The second gap of the optical superlattice 6 cos 4x + 6 cos 6x + 6 cos 10x

An atom on the infinite line has H = −d²/dx² + V with V = 6 cos 4x + 6 cos 6x + 6 cos 10x, of period π, in recoil units. Bound the gap between bands 2 and 3.

Bounds are rounded outwards (lower ones down, upper ones up). Percentages, and bounds on the gap for this V, come from the printed numbers.

V is even, so by Floquet theory gap n lies between the levels aₙ and bₙ that grow out of cos nx and sin nx. Here they are a₂ and b₂, of period π. Subdividing the period proves V ≥ v = −8.53, against −18 from the amplitudes alone.

a₂ is the second level among 1, cos 2x, cos 4x, …, where
V × 1 = 6 cos 4x + 6 cos 6x + 6 cos 10x
V cos 2x = 3 cos 2x + 3 cos 4x + 3 cos 6x + 6 cos 8x + 3 cos 12x
V cos 4x = 3 + 3 cos 2x + 3 cos 6x + 3 cos 8x + 3 cos 10x + 3 cos 14x
Twice the mean of f(H − E)g, for f and g up to cos 4x, is the matrix

  [−2E, 0, 6]
  [0, 7 − E, 3]
  [6, 3, 16 − E]

At E = 6.29 its pivots in Gaussian elimination (exact in sign) are −12.6, 0.710 and −0.104. As two are negative, min–max gives a₂ < 6.29. On the omitted waves H − E ≥ q² + v − E, where q ≥ 6 is the wave number. So the Schur complement is at least the matrix minus Σ uuᵀ/(q² + v − E), with u each wave's column of couplings. For the lower bound take E = 5.53:

omitted | u | denominator
cos 6x | (6, 3, 3) | 36 − 8.53 − 5.53 = 21.94
cos 8x | (0, 6, 3) | 64 − 8.53 − 5.53 = 49.94
cos 10x | (6, 0, 3) | 100 − 8.53 − 5.53 = 85.94
cos 12x | (0, 3, 0) | 144 − 8.53 − 5.53 = 129.94
cos 14x | (0, 0, 3) | 196 − 8.53 − 5.53 = 181.94

The entries that change are
(1, 1): −11.06 − 36/21.94 − 36/85.94 ≈ −13.11974
(1, 2): 0 − 18/21.94 ≈ −0.82042
(1, 3): 6 − 18/21.94 − 18/85.94 ≈ 4.97013
(2, 2): 1.47 − 9/21.94 − 36/49.94 − 9/129.94 ≈ 0.26966
(2, 3): 3 − 9/21.94 − 18/49.94 ≈ 2.22936
(3, 3): 10.47 − 9/21.94 − 9/49.94 − 9/85.94 − 9/181.94 ≈ 9.72538

The pivots become −13.1, 0.321 and 0.140. As only one is negative, a₂ ≥ 5.53.

b₂ is the lowest level among sin 2x, sin 4x, sin 6x, …, where
V sin 2x = −3 sin 2x − 3 sin 4x + 3 sin 6x + 3 sin 12x
V sin 4x = −3 sin 2x − 3 sin 6x + 3 sin 8x + 3 sin 10x + 3 sin 14x
V sin 6x = 3 sin 2x − 3 sin 4x + 3 sin 10x + 3 sin 12x + 3 sin 16x
Up to sin 6x the matrix is

  [1 − E, −3, 3]
  [−3, 16 − E, −3]
  [3, −3, 36 − E]

At E = 0.27 its pivots are 0.730, 3.40 and −2.19. As one is negative, b₂ < 0.27. For the lower bound take E = 0.19:

omitted | u | denominator
sin 8x | (0, 3, 0) | 64 − 8.53 − 0.19 = 55.28
sin 10x | (0, 3, 3) | 100 − 8.53 − 0.19 = 91.28
sin 12x | (3, 0, 3) | 144 − 8.53 − 0.19 = 135.28
sin 14x | (0, 3, 0) | 196 − 8.53 − 0.19 = 187.28
sin 16x | (0, 0, 3) | 256 − 8.53 − 0.19 = 247.28

The entries that change are
(1, 1): 0.81 − 9/135.28 ≈ 0.74347
(1, 3): 3 − 9/135.28 ≈ 2.93347
(2, 2): 15.81 − 9/55.28 − 9/91.28 − 9/187.28 ≈ 15.50054
(2, 3): −3 − 9/91.28 ≈ −3.09860
(3, 3): 35.81 − 9/91.28 − 9/135.28 − 9/247.28 ≈ 35.60848

The pivots become 0.743, 3.40 and 1.54. As none is negative, b₂ ≥ 0.19.

So 5.26 ≤ a₂ − b₂ ≤ 6.1. With other numbers of waves in each sector:

waves | b₂ | a₂ | uncertainty/gap | time
2 | [0.13, 0.43] | [4.7, 7.1] | 49% | 3 ms
3 | [0.196, 0.261] | [5.53, 6.29] | 15% | 2 ms
4 | [0.198, 0.257] | [5.57, 6.21] | 13% | 2 ms
5 | [0.198, 0.256] | [5.662, 5.735] | 2.4% | 2 ms
6 | [0.2019, 0.2036] | [5.664, 5.715] | 0.96% | 3 ms
7 | [0.20199, 0.20232] | [5.6673, 5.6710] | 0.074% | 3 ms
8 | [0.202008, 0.202039] | [5.66748, 5.66794] | 0.0090% | 3 ms
9 | [0.2020092, 0.2020158] | [5.66749, 5.66782] | 0.0062% | 3 ms
10 | [0.2020092, 0.2020153] | [5.667499, 5.667514] | 0.00039% | 3 ms

The gap therefore lies in [5.4654837, 5.4655048]. Against a₂ ≈ 5.6675, the upper bound from three waves, 6.2846, is 0.6171 too high and the lower one, 5.5335, is 0.1340 too low. Using the smallest denominator throughout would leave it 1.1721 too low. Aronszajn's projection of V − v on the same waves leaves it 0.0582 too low.

Perturbatively, a₂ − b₂ is about twice the amplitude for scattering from wave number −2 to 2. Keeping only forward steps:
−2 → 2: 3
Twice that is about 6.00, which is 1.10 times the true value.

Changing one amplitude:

amplitude of cos 10x | a₂ − b₂
−6 | [6.61, 6.62]
0 | [6.04, 6.05]
3 | [5.75, 5.76]
6 | [5.46, 5.47]
12 | [4.88, 4.89]
18 | [4.32, 4.33]